Uncertainty principles compared for a sextic-plus-octic potential in three dimensions

(a) A particle in three dimensions has H = −∇² + V with V = r⁸/4 + 9r⁶ (ħ²/2m = 1). E₀ is its lowest energy with angular momentum ℓ = 2. Find which inequalities for the kinetic energy T bound E₀, and how well.
(b) As in (a), with V = 2r⁸ + 9r⁶.

Bounds are rounded outwards (lower ones down, upper ones up). Gaps and percentages come from the rounded numbers as printed.

(a) Writing ψ = r²Yf(r), with Y a spherical harmonic, makes f a radial function in 7 dimensions, with ∇²f = f″ + 6f′/r and weight r⁶.

The radial field r^q has divergence (q + 6)r^(q − 1), so Cauchy–Schwarz gives 4T⟨r^(2q)⟩ ≥ (q + 6)²⟨r^(q − 1)⟩². The power means ⟨r^k⟩^(1/k) grow with k.

Hardy, q = −1. T ≥ (25/4)⟨1/r²⟩, so H ≥ U = r⁸/4 + 9r⁶ + 25/(4r²), and
  r²(U − 12) = r¹⁰/4 + 9r⁸ − 12r² + 25/4 = r²(r² − 2/3)²(r⁴/4 + 28r²/3 + 37/3) + (332/27)(r² − 59/83)² + 329/8964 ≥ 0
gives E₀ ≥ 12.

Coulomb, q = 0. With s = 1/⟨1/r⟩, T ≥ 9/s², while ⟨r⁸⟩ ≥ s⁸ and ⟨r⁶⟩ ≥ s⁶. So ⟨H⟩ ≥ F = s⁸/4 + 9s⁶ + 9/s², and
  s²(F − 79/5) = s¹⁰/4 + 9s⁸ − 79s²/5 + 9 = (s² − 3/4)²(s⁶/4 + 75s⁴/8 + 891s²/64 + 983/64) + (1/4)(s² − 6/5)² + 41s²/5120 + 9/25600 ≥ 0
gives E₀ ≥ 79/5 = 15.8.

Heisenberg, q = 1. With s = √⟨r²⟩, T ≥ 49/(4s²), while ⟨r⁸⟩ ≥ s⁸ and ⟨r⁶⟩ ≥ s⁶. So ⟨H⟩ ≥ F = s⁸/4 + 9s⁶ + 49/(4s²), and
  s²(F − 20) = s¹⁰/4 + 9s⁸ − 20s² + 49/4 = (s² − 4/5)²(s⁶/4 + 47s⁴/5 + 372s²/25 + 224/125) + 16(s² − 833/1000)² + 14/15625 ≥ 0
gives E₀ ≥ 20.

Upper bound. The mean energy of any trial state is at least E₀. The state f = e^(−ar²/2) has ⟨rⁿ⁺²⟩/⟨rⁿ⟩ = (n + 7)/(2a), and kinetic energy 7a/2. So ⟨H⟩ = 7a/2 + 9009/(64a⁴) + 6237/(8a³), which has a minimum near a = 5.14, and a = 11/2 gives E₀ ≤ 77/4 + 819/5324 + 567/121 = 64127/2662 < 24.1.

So 20.0 ≤ E₀ ≤ 24.1, a gap of 18% of the height above the bottom of the well. Numerically (uncertified) E₀ ≈ 23.31. On the same scale the lower bounds 12.0, 15.8 and 20.0 miss it by 49%, 32% and 14%, and the upper by 3.4%.

(b) Hardy, q = −1. T ≥ (25/4)⟨1/r²⟩, so H ≥ U = 2r⁸ + 9r⁶ + 25/(4r²), and
  r²(U − 37/3) = 2r¹⁰ + 9r⁸ − 37r²/3 + 25/4 = (r² − 2/3)²(2r⁶ + 35r⁴/3 + 231r²/16 + 225/16) + 11r⁶/48 + r⁴/432 ≥ 0
gives E₀ ≥ 37/3 > 12.3.

Coulomb, q = 0. With s = 1/⟨1/r⟩, T ≥ 9/s², while ⟨r⁸⟩ ≥ s⁸ and ⟨r⁶⟩ ≥ s⁶. So ⟨H⟩ ≥ F = 2s⁸ + 9s⁶ + 9/s², and
  s²(F − 65/4) = 2s¹⁰ + 9s⁸ − 65s²/4 + 9 = (s² − 3/4)²(2s⁶ + 12s⁴ + 135s²/8 + 91583/8832) + (72361/8832)(s² − 669/1076)² ≥ 0
gives E₀ ≥ 65/4 > 16.2.

Heisenberg, q = 1. With s = √⟨r²⟩, T ≥ 49/(4s²), while ⟨r⁸⟩ ≥ s⁸ and ⟨r⁶⟩ ≥ s⁶. So ⟨H⟩ ≥ F = 2s⁸ + 9s⁶ + 49/(4s²), and
  s²(F − 165/8) = 2s¹⁰ + 9s⁸ − 165s²/8 + 49/4 = s²(s² − 3/4)²(2s⁴ + 12s² + 135/8) + (297/16)(s² − 1285/1584)² + 4583/135168 ≥ 0
gives E₀ ≥ 165/8 > 20.6.

Upper bound. The state f = e^(−ar²/2) has ⟨rⁿ⁺²⟩/⟨rⁿ⟩ = (n + 7)/(2a), and kinetic energy 7a/2. So ⟨H⟩ = 7a/2 + 9009/(8a⁴) + 6237/(8a³), which has a minimum near a = 5.48, and a = 6 gives E₀ ≤ 21 + 1001/1152 + 231/64 = 29351/1152 < 25.5.

So 20.6 ≤ E₀ ≤ 25.5, a gap of 20% of the height above the bottom of the well. Numerically (uncertified) E₀ ≈ 24.40. On the same scale the lower bounds 12.3, 16.2 and 20.6 miss it by 50%, 34% and 16%, and the upper by 4.5%.